Binary alloy on the bcc lattice, with V₁, V₃, W₁ and W₂

The infinite bcc lattice consists of the integer points (x, y, z) with all three coordinates even or all odd, with metric R² = x² + y² + z². Each site has an occupation n = 0 or 1, and H = Σ V nᵢnⱼ + Σ W nᵢnⱼnₖ, counting each pair once, with couplings labelled by symmetry class. A solute atom has n = 1, and a host atom n = 0. W₁ acts on every image of the triangle (0,0,0), (2,0,0), (1,1,1) (12 per site). W₂ acts on every image of the triangle (0,0,0), (2,2,0), (1,1,1) (12 per site).

class | R² | example | pairs per site
1 | 3 | (0,0,0) to (1,1,1) | 4
3 | 8 | (0,0,0) to (2,2,0) | 6

Bound the least energy per site E₀ at each concentration θ from 0 to 1, for (V₁, V₃, W₁, W₂) = (3, 1, 1, −1), (3, 1, −1, 1), (5, 2, 1, −1) and (10, 5, −5, 3).

With spatial averages θ = ⟨n⟩, P = ⟨nᵢnⱼ⟩ and T = ⟨nᵢnⱼnₖ⟩, the energy per site is E = 4V₁P₁ + 6V₃P₃ + 12W₁T₁ + 12W₂T₂. An inequality that holds in every state of a small cluster can be averaged over all the cluster's symmetry images. That makes it a linear constraint on these moments in any configuration, periodic or not. Below, a, b, c, … are the values on a cluster's sites, in order, and brackets give the classes of their pairs. Coexisting domains of two structures attain the chord between their points (θ, E). Kanamori's method proves a chord to be E₀ by writing E minus the chord as a sum of nonnegative terms.

For (3, 1, 1, −1), E = 12P₁ + 6P₃ + 12T₁ − 12T₂. A search of periodic cells suggests these structures, with moments (θ, P₁, P₃, T₁, T₂):
I: the pure host; (0, 0, 0, 0, 0); E = 0
II: solute atoms only where 2x + z ≡ 0 mod 5 (5-site cell, space group I4/m); (1/5, 0, 0, 0, 0); E = 0
III: solute atoms only where z ≡ 0 mod 3 (3-site cell, C11b order); (1/3, 0, 1/9, 0, 0); E = 2/3
IV: solute atoms only where x ≡ 0 mod 2 (2-site cell, B2 order); (1/2, 0, 1/2, 0, 0); E = 3
V: host atoms only where x + y + z ≡ 0 mod 4 (4-site cell, D0₃ order); (3/4, 1/2, 3/4, 1/4, 1/2); E = 15/2
VI: the pure solute; (1, 1, 1, 1, 1); E = 18

On the triangle a (0,0,0), b (2,2,0), c (1,1,1) [ac, bc in class 1; abc in T₂], ⟨ac(1−b) + bc(1−a)⟩ = 2P₁ − 2T₂, so L₁ = P₁ − T₂ ≥ 0.
Chord I–II is exact, as E = 12L₁ + 6P₃ + 12T₁ ≥ 0.
On the centred tetrahedron a (0,0,0), b (2,2,0), c (1,1,1), d (2,0,2), e (0,2,2), add these lines, whose means follow the arrows:
  −(a + b + c + d + e) → −5θ
  ac + bc + cd + ce → 4P₁
  ab + ad + ae + bd + be + de → 6P₃
  −(abc + acd + ace + bcd + bce + cde) → −6T₂
Over 2⁵ states the least sum is −1, so L₂ = 1 − 5θ + 4P₁ + 6P₃ − 6T₂ ≥ 0.
Chord II–III is exact, as E − (5θ − 1) = 6L₁ + L₂ + 2P₁ + 12T₁ ≥ 0.
On a (1,1,−1), b (0,0,0), c (2,0,0), d (0,2,0), e (1,1,1), add:
  2b − 4(a + c + d + e) → −14θ
  4(ac + ad + ce + de) − 2(ab + be) → 12P₁
  6cd → 6P₃
  4ae − 2(bc + bd) → 0, in a further class 2, with R² = 4
  2(abc + abd + abe + bce + bde) − (ace + ade) → 8T₁
  −6(acd + cde) → −12T₂
Over 2⁵ states the least sum is −4, so L₃ = 2 − 7θ + 6P₁ + 3P₃ + 4T₁ − 6T₂ ≥ 0.
Chord III–IV is exact, as E − (14θ − 4) = 2L₃ + 4T₁ ≥ 0.
On the tetrahedron a (0,0,0), b (2,0,0), c (1,−1,1), d (1,1,1), add:
  −(a + b + c + d) → −4θ
  abc + abd + acd + bcd → 4T₁
Over 2⁴ states the least sum is −2, so L₄ = 1 − 2θ + 2T₁ ≥ 0.
Chord IV–V is exact, as E − (18θ − 6) = 2L₃ + 2L₄ ≥ 0.
On (0,0,0), (1,1,1) [in class 1], L₅ = ⟨(1−a)(1−b)⟩ = 1 − 2θ + P₁ ≥ 0.
On (0,0,0), (2,0,0), (1,1,1) [ac, bc in class 1; abc in T₁], L₆ = ⟨c(1−a)(1−b)⟩ = θ − 2P₁ + T₁ ≥ 0.
On (0,0,0), (2,2,0), (1,1,1) [ac, bc in class 1; ab in 3; abc in T₂], L₇ = ⟨(1−a)(1−b)(1−c)⟩ = 1 − 3θ + 2P₁ + P₃ − T₂ ≥ 0.
Chord V–VI is exact, as E − (42θ − 24) = 6L₁ + 18L₅ + 12L₆ + 6L₇ ≥ 0.

The formation energies E − 18θ are −18/5 (II), −16/3 (III), −6 (IV) and −6 (V). A linear program at fixed θ also bounds E₀, starting from the range that the one-site moment leaves each term alone (Fréchet's inequalities). The table gives its bound at the θ of II, III, IV and V as larger clusters are admitted, and the worst gap there, relative to the 21/8 by which V beats a random arrangement with the same θ, which has E = 81/8.

θ | 1/5 | 1/3 | 1/2 | 3/4 | gap
each term alone (Fréchet) | −12/5 | −4 | −6 | 3 | 343%
plus L on ≤ 3 sites | 0 | 0 | 3/2 | 15/2 | 57%
plus L on ≤ 4 sites | 0 | 0 | 3/2 | 15/2 | 57%
plus L on ≤ 5 sites | 0 | 2/3 | 3 | 15/2 | 0

For (3, 1, −1, 1), E = 12P₁ + 6P₃ − 12T₁ + 12T₂. The candidates are:
I: θ = 0, E = 0
II: θ = 1/5, E = 0
III: θ = 1/3, E = 2/3
VII: solute atoms only where 3x − z ≡ 0, 2 mod 8 (4-site cell, space group Imma); (1/2, 1/8, 1/4, 1/24, 0); E = 5/2
VIII: host atoms only where z ≡ 0 mod 3 (3-site cell, C11b order); (2/3, 1/3, 4/9, 2/9, 1/9); E = 16/3
IX: host atoms only where 2x + z ≡ 0 mod 5 (5-site cell, space group I4/m); (4/5, 3/5, 3/5, 7/15, 2/5); E = 10
VI: θ = 1, E = 18

On a (0,0,0), b (2,0,0), c (0,2,0), d (1,1,1), e (0,0,2), add:
  ad → P₁
  −(abd + acd + ade) → −3T₁
  bcd + bde + cde → 3T₂
Over 2⁵ states the least sum is 0, so L₈ = P₁ − 3T₁ + 3T₂ ≥ 0.
Chord I–II is exact, as E = 4L₈ + 8P₁ + 6P₃ ≥ 0.
Chord II–III is exact, as E − (5θ − 1) = L₂ + 6L₈ + 2P₁ + 6T₁ ≥ 0.
On the centred tetrahedron a (0,0,0), b (2,2,0), c (1,1,1), d (2,0,2), e (0,2,2) [ac, bc, cd, ce in 1; ab, ad, ae, bd, be, de in 3], the integer N = a+b+2c+d+e has ⟨N⟩ = 6θ and ⟨N²⟩ = 8θ + 16P₁ + 12P₃, so (N−2)(N−3) ≥ 0 gives L₉ = 3 − 11θ + 8P₁ + 6P₃ ≥ 0.
Chord III–VII is exact, as E − (11θ − 3) = 4L₈ + L₉ ≥ 0.
On the sites of L₉, N = a+b+2c+d+e has ⟨N⟩ = 6θ and ⟨N²⟩ = 8θ + 16P₁ + 12P₃, so (N−3)(N−4) ≥ 0 gives L₁₀ = 6 − 17θ + 8P₁ + 6P₃ ≥ 0.
Chord VII–VIII is exact, as E − (17θ − 6) = 4L₈ + L₁₀ ≥ 0.
On the sites of L₉, N = a+b+c+d+e has ⟨N⟩ = 5θ and ⟨N²⟩ = 5θ + 8P₁ + 12P₃, so (N−3)(N−4) ≥ 0 gives L₁₁ = 6 − 15θ + 4P₁ + 6P₃ ≥ 0.
On the sites of L₈, add:
  d → θ
  2ad − (bd + cd + de) → −P₁
  −(abd + acd + ade) → −3T₁
  bcd + bde + cde → 3T₂
Over 2⁵ states the least sum is 0, so L₁₂ = θ − P₁ − 3T₁ + 3T₂ ≥ 0.
Chord VIII–IX is exact, as E − (35θ − 18) = 12L₅ + L₁₁ + 4L₁₂ ≥ 0.
On (0,0,0), (2,2,0) [in class 3], L₁₃ = ⟨(1−a)(1−b)⟩ = 1 − 2θ + P₃ ≥ 0.
Chord IX–VI is exact, as E − (40θ − 22) = 16L₅ + 4L₁₂ + 6L₁₃ ≥ 0.
The formation energies E − 18θ are −18/5 (II), −16/3 (III), −13/2 (VII), −20/3 (VIII) and −22/5 (IX).

For (5, 2, 1, −1), E = 20P₁ + 12P₃ + 12T₁ − 12T₂. The candidates are:
I: θ = 0, E = 0
II: θ = 1/5, E = 0
III: θ = 1/3, E = 4/3
IV: θ = 1/2, E = 6
X: host atoms only where x + y + z ≡ 0 mod 3 (3-site cell, space group P-3m1); (2/3, 5/12, 1/2, 1/6, 1/3); E = 37/3
V: θ = 3/4, E = 16
VI: θ = 1, E = 32

Chord I–II is exact, as E = 12L₁ + 8P₁ + 12P₃ + 12T₁ ≥ 0.
Chord II–III is exact, as E − (10θ − 2) = 2L₂ + 12P₁ + 12T₁ ≥ 0.
On a (1,1,−1), b (0,0,0), c (2,0,0), d (0,2,0), e (1,−1,1), f (−1,1,1), g (1,1,1), k (0,0,2), add:
  −6(b + g) − 12(a + c + d + e + f + k) → −84θ
  6(ab + ac + ad + be + bf + ce + cg + df + dg + ek + fk + gk) − 12bg → 60P₁
  6(ae + af + cd + ck + dk + ef) → 36P₃
  6(abg + bcg + bdg + beg + bfg + bgk) → 36T₁
  −3(acd + ace + adf + cek + dfk + efk) − 5(abe + abf + bef + cdg + cgk + dgk) → −48T₂
Over 2⁸ states the least sum is −24, so L₁₄ = 2 − 7θ + 5P₁ + 3P₃ + 3T₁ − 4T₂ ≥ 0.
Chord III–IV is exact, as E − (28θ − 8) = 4L₁₄ + 4T₂ ≥ 0.
On a (−1,1,−1), b (1,1,−1), c (0,0,0), d (2,0,0), e (0,2,0), f (2,2,0), g (−1,1,1), k (1,1,1), add:
  −2(a + d + f + g) − 5(b + c + e + k) → −28θ
  2(bc + be + ck + ek) → 8P₁
  2(ak + bg + cf + de) → 8P₃
  2(ace + bdk + bfk + ceg) + abc + abe + acg + aeg + bcd + bce + bck + bdf + bef + bek + cdk + cek + cgk + dfk + efk + egk → 24T₁
  −(ack + aek + bcf + bcg + bde + beg + cfk + dek) → −8T₂
Over 2⁸ states the least sum is −10, so L₁₅ = 5 − 14θ + 4P₁ + 4P₃ + 12T₁ − 4T₂ ≥ 0.
Chord IV–X is exact, as E − (38θ − 13) = 8L₇ + L₁₅ ≥ 0.
Chord X–V is exact, as E − (44θ − 17) = 5L₄ + 2L₆ + 12L₇ ≥ 0.
Chord V–VI is exact, as E − (64θ − 32) = 20L₅ + 12L₆ + 12L₇ ≥ 0.
The formation energies E − 32θ are −32/5 (II), −28/3 (III), −10 (IV), −9 (X) and −8 (V).

For (10, 5, −5, 3), E = 40P₁ + 30P₃ − 60T₁ + 36T₂. The candidates are:
I: θ = 0, E = 0
II: θ = 1/5, E = 0
XI: solute atoms only where 2x + z ≡ 0, 2 mod 5 (5-site cell, space group C2/m); (2/5, 1/10, 1/10, 1/30, 0); E = 5
XII: solute atoms only where z ≡ 0, 1 mod 4 (4-site cell, B11 order); (1/2, 1/4, 1/6, 1/6, 1/12); E = 8
XIII: host atoms only at (1,1,−1), (0,0,0), (0,0,2), (1,1,3), (3,1,3), (0,0,6), with periods (0,2,0), (4,0,0), (1,1,7) (14-site cell, space group C2/m); (4/7, 2/7, 11/42, 4/21, 2/21); E = 79/7
VIII: θ = 2/3, E = 52/3
IX: θ = 4/5, E = 142/5
VI: θ = 1, E = 46

On a (1,1,−1), b (0,0,0), c (2,0,0), d (0,2,0), e (1,1,1) [ab, be in class 1; abc, abd, bce, bde in T₁; acd, cde in T₂], ⟨be(1−c)(1−d) + cde(1−b) + ab(1−c)(1−d) + acd(1−b)⟩ = 2P₁ − 4T₁ + 2T₂, so L₁₆ = P₁ − 2T₁ + T₂ ≥ 0.
Chord I–II is exact, as E = 30L₁₆ + 10P₁ + 30P₃ + 6T₂ ≥ 0.
Chord II–XI is exact, as E − (25θ − 5) = 5L₂ + 20L₈ + 6T₂ ≥ 0.
On the sites of L₉, N = a+b+c+d+e has ⟨N⟩ = 5θ and ⟨N²⟩ = 5θ + 8P₁ + 12P₃, so (N−2)(N−3) ≥ 0 gives L₁₇ = 3 − 10θ + 4P₁ + 6P₃ ≥ 0.
Chord XI–XII is exact, as E − (30θ − 7) = 4L₂ + 20L₈ + L₁₇ ≥ 0.
Chord XII–XIII is exact, as E − (46θ − 15) = 4L₁₂ + 24L₁₆ + 5L₁₇ ≥ 0.
On the tetrahedron a (2,0,0), b (0,2,0), c (1,1,1), d (0,0,2) [ac, bc, cd in class 1; abc, acd, bcd in T₂], L₁₈ = ⟨abcd + c(1−a)(1−b)(1−d)⟩ = θ − 3P₁ + 3T₂ ≥ 0.
On a (1,1,−1), b (0,0,0), c (2,0,0), d (0,2,0), e (2,2,0), f (1,−1,1), g (−1,1,1), k (1,1,1), l (3,1,1), m (1,3,1), o (0,0,2), p (2,0,2), r (0,2,2), s (2,2,2), t (1,1,3), add:
  −3(c + d + p + r) − 4(a + b + e + f + g + l + m + o + s + t) − 8k → −60θ
  6(ck + dk + kp + kr) + 4(bk + ek + ko + ks) + ab + ae + bf + bg + el + em + fo + go + ls + ms + ot + st → 52P₁
  2(fg + lm) + af + ag + al + am + be + bp + br + cd + co + cs + do + ds + ep + er + ft + gt + lt + mt + os + pr → 24P₃
  −(abk + aek + bfk + bgk + ekl + ekm + fko + gko + kls + kms + kot + kst) − 2(ack + adk + cfk + ckl + dgk + dkm + fkp + gkr + klp + kmr + kpt + krt) → −36T₁
  acf + acl + adg + adm + cfl + dgm + flp + fpt + gmr + grt + lpt + mrt − (bek + bkp + bkr + cdk + cko + cks + dko + dks + ekp + ekr + kos + kpr) → 0
Over 2¹⁵ states the least sum is −20, so L₁₉ = 5 − 15θ + 13P₁ + 6P₃ − 9T₁ ≥ 0.
Chord XIII–VIII is exact, as E − ((127/2)θ − 25) = 4L₁₂ + (3/2)L₁₆ + (15/2)L₁₈ + 5L₁₉ ≥ 0.
Chord VIII–IX is exact, as E − (83θ − 38) = 8L₅ + 24L₇ + L₁₁ + 20L₁₂ ≥ 0.
Chord IX–VI is exact, as E − (88θ − 42) = 12L₅ + 24L₇ + 20L₁₂ + 6L₁₃ ≥ 0.
The formation energies E − 46θ are −46/5 (II), −67/5 (XI), −15 (XII), −15 (XIII), −40/3 (VIII) and −42/5 (IX). At θ = 4/7 the linear program's bound, with Fréchet's inequalities always kept, drops from 79/7 to 233/21 without L₁₂. No other single L matters there.

The searches whose results were kept took 2 s.